The magnetization curve of the spin-½ XXZ bond-alternating chain

Each cell n ∈ ℤ has spins aₙ and bₙ of length ½ (ħ = 1), and

H = H₀ − h Sᶻ_total, with H₀ = Σₙ [aˣₙbˣₙ + aʸₙbʸₙ + 2 aᶻₙbᶻₙ + 1.5 (bˣₙaˣₙ₊₁ + bʸₙaʸₙ₊₁) + 3 bᶻₙaᶻₙ₊₁].

Bound M, the ground state's Sᶻ per cell, for h ≥ 0.

Bounds on energies, M and h are rounded outwards (lower ones down, upper ones up). Widths come from the printed bounds.

Let e(h) be the ground-state energy per cell. At h = 1.2, the translates of

K = 0.1 (aˣ₁bˣ₁ + aʸ₁bʸ₁) + 0.9 (aˣ₂bˣ₂ + aʸ₂bʸ₂) + 0.7 aᶻ₁bᶻ₁ + 1.3 aᶻ₂bᶻ₂ + 1.1 (bˣ₁aˣ₂ + bʸ₁aʸ₂) + 0.4 (bˣ₂aˣ₃ + bʸ₂aʸ₃) + 1.7 bᶻ₁aᶻ₂ + 1.3 bᶻ₂aᶻ₃ − 0.8 aᶻ₂ − 0.4 aᶻ₃ − 0.7 bᶻ₁ − 0.5 bᶻ₂

add up to H. The lowest sectors of K begin at −0.378 for total Sᶻ = −3/2 (5 states), −1.7001 for −½ (10), −1.694 for ½ (10) and −1.348 for 3/2 (5). So e(1.2) ≥ −1.701.

Below, L ≤ e comes in the same way from clusters of up to eleven spins, with optimized weights. These are separate certificates, which are not printed, and L(1.2) = −1.643 improves on the bound from K. A matrix-product state with ⟨H₀⟩ ≤ ε and magnetization m (both rounded safely) gives e ≤ U = ε − hm, rounded up. Reversing all spins shows that M ≥ 0 for h > 0. A ground state at h is a trial state at h′, so (h′ − h)M ≤ U(h) − L(h′), and the best h′ on each side gives the last column. A cluster certificate proves M = 1 for h > 3.751.

h | ε | m | U | L | proved M
0 | −1.6299 | 0 | −1.6299 | −1.6338 | within ±0.0080
0.3 | −1.6299 | 0 | −1.6299 | −1.6342 | 0 to 0.012
0.6 | −1.6299 | 0 | −1.6299 | −1.6352 | 0 to 0.022
0.9 | −1.6299 | 0 | −1.6299 | −1.6371 | 0 to 0.044
1.2 | −1.6299 | 0 | −1.6299 | −1.643 | 0 to 0.13
1.5 | −1.4858 | 0.111 | −1.6523 | −1.668 | 0.03 to 0.19
1.8 | −1.3923 | 0.1677 | −1.6941 | −1.709 | 0.08 to 0.25
2.1 | −1.281 | 0.2247 | −1.7528 | −1.768 | 0.14 to 0.31
2.4 | −1.1421 | 0.2864 | −1.8294 | −1.845 | 0.20 to 0.37
2.7 | −0.9638 | 0.3562 | −1.9255 | −1.938 | 0.26 to 0.44
3 | −0.7263 | 0.4394 | −2.0445 | −2.057 | 0.35 to 0.52
3.3 | −0.3867 | 0.5469 | −2.1914 | −2.1994 | 0.44 to 0.64
3.6 | 0.2092 | 0.7189 | −2.3788 | −2.383 | 0.59 to 0.91
3.9 | 1.25 | 1 | −2.65 | −2.65 | 1

The trial energy −1.6299 exceeds L(1.2) by at most 0.0131, so M ≤ 0.0131/(1.2 − h) below 1.2. For 0 < h ≤ 0.9, this keeps M within 0 to 0.044. The trial state at h = 0 has, averaged over n, ⟨aˣₙbˣₙ + aʸₙbʸₙ⟩ = −0.091, ⟨aᶻₙbᶻₙ⟩ = −0.100, ⟨bˣₙaˣₙ₊₁ + bʸₙaʸₙ₊₁⟩ = −0.417 and ⟨bᶻₙaᶻₙ₊₁⟩ = −0.238.

At h = 0.6, the rows 0 and 1.2 give (−1.6338 + 1.6299)/0.6 ≤ M ≤ (−1.6299 + 1.643)/0.6. That interval depends on the cluster (a run of sites in the order a₁, b₁, a₂, …) as follows. The row a₁…a₃ beats the −1.701 of K on the same cluster, because K has simple weights in place of the optimal ones.

best of up to three clusters of each length, by the sum of both L | L(0) | L(1.2) | M(0.6) | width, as a part of saturation | time
a₁b₁a₂ | −1.75001 | −1.867 | 0 to 0.40 | 40% | 0.04 s
b₁…a₃ | −1.75001 | −1.75001 | 0 to 0.21 | 21% | 0.03 s
a₁…a₃ | −1.667 | −1.695 | 0 to 0.11 | 11% | 0.06 s
b₁…a₄ | −1.667 | −1.675 | 0 to 0.076 | 7.6% | 0.07 s
a₁…a₄ | −1.645 | −1.662 | 0 to 0.054 | 5.4% | 0.1 s
b₁…a₅ | −1.645 | −1.654 | 0 to 0.041 | 4.1% | 0.7 s
a₁…a₅ | −1.6371 | −1.65 | 0 to 0.034 | 3.4% | 1 s
b₁…a₆ | −1.6371 | −1.645 | 0 to 0.026 | 2.6% | 4 s
first table (up to 11 spins) | −1.6338 | −1.643 | 0 to 0.022 | 2.2% | 5 s

The rounded table can't prove an exactly flat plateau, but it limits how wide one can be. A state of magnetization M has ⟨H₀⟩ ≥ L + hM for every row of the first table. To be a ground state it must lie at or below every trial energy, which is possible only between the fields listed here for chosen values of M.

M | ⟨H₀⟩ ≥ | lowest h | highest h
0 | −1.6338 | 0 | (−1.4858 + 1.6338)/0.111 ≤ 1.34
1/2 | −0.5494 | (−0.5494 + 0.7263)/(0.5 − 0.4394) ≥ 2.91 | (0.2092 + 0.5494)/(0.7189 − 0.5) ≤ 3.47